H in a magnetic field of 2 and in a tube of radius 3, odd in z: a moment bootstrap for the energy, and which identities to add

An electron moves at distance r from a charge 1 fixed at the origin, and at distance ρ from the z axis. A magnetic field of strength 2 is parallel to z. In the symmetric gauge, and with spin left out, it adds 2²/8 times the squared distance from the axis. A hard wall confines it to ρ ≤ 3. E is the lowest level with angular momentum 0 about the z axis that is odd in z. In atomic units
  H = −∇²/2 + V, with V = ρ²/2 − 1/r.
A large variational calculation gives E ≈ 0.703779 (computed). The task is to prove a lower bound without a basis set.

The configurations are 0 ≤ ρ ≤ r with ρ ≤ 3. The lowest state is unique and has no nodes beyond those that its symmetry forces, so it is χ times a function of r and ρ, where χ = z. As ∇²χ = 0, ∇²(χf) = χΔf, where Δf = ∇²f + 2∇χ·∇f/χ. Then
  |∇r|² = 1, |∇ρ|² = 1, ∇r·∇ρ = ρ/r, Δr = 4/r, Δρ = 1/ρ.

Let ψ be the lowest state, ⟨X⟩ the mean of X with weight |ψ|², and g = ∇ ln(ψ/χ). For any function f, ⟨f(H − E)⟩ = 0, which after integrating by parts reads
  ⟨f|g|²/2 + f(V − E) − Δf/4⟩ = 0.
For any vector field Y, integrating by parts gives
  ⟨Y·g + div Y/2⟩ = 0,
where div includes the weight |χ|², so that div(h∇v) = ∇h·∇v + hΔv. Here Y and ∇f must stay bounded near the charges, have no jumps, and grow at most like a power, so that no boundary term is left. The bootstrap keeps a few of these identities, forgets that they come from a wave function, and allows any probability distribution of the configuration and of g that satisfies them. The bound is the lowest energy of any allowed distribution. An identity that this distribution already satisfies can't improve it alone. One that it violates may not either, if other distributions tie with it. To prove a bound, add the identities with multipliers, so that f and Y become sums. Completing the square in g gives
  ⟨f(V − E) − Δf/4 + div Y/2 − |Y|²/(2f)⟩ ≤ 0, provided that f ≥ 0.
So if the function in these brackets is nowhere negative with E₀ in place of E, then (E − E₀)⟨f⟩ ≥ 0, and E ≥ E₀. “Proved” means that this was verified rigorously for all configurations by Bernstein subdivision. Proved bounds are rounded down, and the gaps and their percentages come from the bounds and E as printed. Limits are for ε → 0⁺, and a vanishing probability can still add to a mean that is large there. The distributions are rounded, so they meet even the kept identities only to within about 3% of their terms.

Each round scans a list of 16 simple identities for single additions, taking each f with its matching Y. It also looks for groups, by adding all the identities up to some degree and, if they gain, dropping the least useful in turn. It sets aside additions that gain too little, are numerically doubtful, or would bring more than 6 new identities or 17 in all. Of the rest it keeps the one with the largest estimate of ln(old gap/new gap)/(n + 1), even if another has a better bound. Here n is the number of identities added, and the gap is to the computed E. Any other additions shown are picked afterwards, and only if their bounds are worse and don't nearly tie. The tests on the distributions also come afterwards, and play no part in the choice.

Start with (1) and (2):
  (1) f = 1: ⟨|g|²⟩/2 + ⟨ρ²⟩/2 − ⟨1/r⟩ − E = 0.
  (2) Y = ∇r: ⟨∇r·g⟩ + 2⟨1/r⟩ = 0.
With f = 1 and Y = 0.5∇r, E ≥ −0.13 is proved, which leaves a gap of 0.83 to the computed E.
The allowed distribution with the lowest energy is about this one (computed), which no wave function has:
  probability 1 at r = 5, ρ = 0 (along the axis), with g = −0.5∇r
  probability 0.05ε at r = ε, ρ = 0 (at the origin, along the axis), with g = −0.5∇r

Round 1. Some of the candidate identities, tested on this distribution with E = −0.13:
  (3) Y = ρ∇ρ: ⟨ρ∇ρ·g⟩ + 1 = 0.
    Here the left side is 0 + 1.00 ≈ 1.00.
  (4) f = ρ²: ⟨ρ²|g|²⟩/2 − 1 − ⟨ρ²/r⟩ + ⟨ρ⁴⟩/2 − E⟨ρ²⟩ = 0.
    Here the left side is 0 − 1.00 + 0 + 0 + 0 ≈ −1.00.
  (5) Y = ρ²∇r: ⟨ρ²∇r·g⟩ + 3⟨ρ²/r⟩ = 0.
    Here the left side is 0 + 0 ≈ 0.00.
Adding identities to those kept so far would give (computed):
  (3): E ≥ 0.54
  (4) and (5): E ≥ −0.01
Keep (3). With f = 1 and Y = 0.59∇r + 0.71ρ∇ρ, E ≥ 0.535 is proved, which leaves a gap of 0.17.
The allowed distribution with the lowest energy is about this one (computed), which no wave function has:
  probability 0.63 at r = 1.14, ρ = 1.14 (perpendicular to the axis), with g = −0.59∇r − 0.809∇ρ
  probability 0.37 at r = 1/ε, ρ = 0 (far away, along the axis), with g = −0.59∇r

Round 2. Some of the candidate identities, tested on this distribution with E = 0.535:
  (5) as above.
    Here the left side is −1.15 + 2.15 ≈ 1.00.
  (6) f = r²: ⟨r²|g|²⟩/2 − 5/2 − ⟨r⟩ + ⟨r²ρ²⟩/2 − E⟨r²⟩ = 0.
    Here the left side tends to −∞.
  (7) Y = r²∇r: ⟨r²∇r·g⟩ + 3⟨r⟩ = 0.
    Here the left side tends to −∞.
  (4) as above.
    Here the left side is 0.80 − 1.00 − 0.72 + 0.53 − 0.44 ≈ −0.83.
  (8) f = r: ⟨r|g|²⟩/2 − ⟨1/r⟩ − 1 + ⟨rρ²⟩/2 − E⟨r⟩ = 0.
    Here the left side tends to −∞.
  (9) Y = r∇r: ⟨r∇r·g⟩ + 5/2 = 0.
    Here the left side tends to −∞.
Adding identities to those kept so far would give (computed):
  (6) and (7): no gain (meaning under about 1% of what is left to gain)
  (4) and (5): E ≥ 0.652
  (8) and (9): no gain
Keep (4) and (5). Leaving one of them out would give, for example (computed):
  (5) alone: E ≥ 0.590
  (4) alone: E ≥ 0.551
With f = 1 + 0.08ρ² and Y = (0.5 + 0.22ρ²)∇r + 0.858ρ∇ρ, E ≥ 0.651 is proved, which leaves a gap of 0.053.
The allowed distribution with the lowest energy is about this one (computed), which no wave function has:
  probability 0.69 at r = 1/ε + 0.48, ρ = 0.48 (far away, along the axis), with g = −0.541∇r − 0.404∇ρ
  probability 0.31 at r = 1.47, ρ = 1.47 (perpendicular to the axis), with g = −0.832∇r − 1.08∇ρ
  probability 0.27ε at r = ε, ρ = 0 (at the origin, along the axis), with g = −0.5∇r

Round 3. Some of the candidate identities, tested on this distribution with E = 0.651:
  (8) as above.
    Here the left side tends to −∞.
  (9) as above.
    Here the left side tends to −∞.
  (10) Y = ρ³∇ρ: ⟨ρ³∇ρ·g⟩ + 2⟨ρ²⟩ = 0.
    Here the left side is −1.91 + 1.66 ≈ −0.25.
Adding identities to those kept so far would give (computed):
  (8) and (9): no gain
  (10): E ≥ 0.670
Keep (10). With f = 1 − 0.026ρ² and Y = (0.5 + 0.15ρ²)∇r + (0.772ρ − 0.08ρ³)∇ρ, E ≥ 0.669 is proved, which leaves a gap of 0.035.

Round 4. Some of the candidate identities:
  (11) Y = rρ∇ρ: ⟨rρ∇ρ·g⟩ + ⟨r⟩ + ⟨ρ²/r⟩/2 = 0.
Adding identities to those kept so far would give (computed):
  (6) and (7): no gain
  (8), (9) and (11): E ≥ 0.696
Keep (8), (9) and (11). Leaving one of them out would give, for example (computed):
  (8) and (11) alone: E ≥ 0.678
  (8) and (9) alone: no gain
With f = 1 + 0.33r − 0.105ρ² and Y = (0.666 + 0.2573r + 0.03ρ²)∇r + (0.496ρ + 0.33rρ − 0.11ρ³)∇ρ, E ≥ 0.6959 is proved, which leaves a gap of 0.0079.

Round 5. Some of the candidate identities:
  (12) Y = rρ²∇r: ⟨rρ²∇r·g⟩ + 7⟨ρ²⟩/2 = 0.
  (13) f = r³: ⟨r³|g|²⟩/2 − 9⟨r⟩/2 − ⟨r²⟩ + ⟨r³ρ²⟩/2 − E⟨r³⟩ = 0.
  (14) Y = r³∇r: ⟨r³∇r·g⟩ + 7⟨r²⟩/2 = 0.
  (15) Y = r²ρ∇ρ: ⟨r²ρ∇ρ·g⟩ + ⟨r²⟩ + ⟨ρ²⟩ = 0.
Adding identities to those kept so far would give (computed):
  (6) and (7): no gain
  (12): no gain
  (13) and (14): no gain
  (6) and (15): E ≥ 0.6983
Keep (6) and (15). Leaving one of them out would give, for example (computed):
  (6) alone: no gain
With f = 1 + 0.2464r + 0.002r² − 0.081ρ² and Y = (0.6258 + 0.21r + 0.038ρ²)∇r + (0.5334ρ + 0.26rρ + 0.0014r²ρ − 0.09ρ³)∇ρ, E ≥ 0.6981 is proved, which leaves a gap of 0.0057.
One more round was tried, but did not end in a better proved bound.

With 11 identities, the gap is 0.68% of the first one.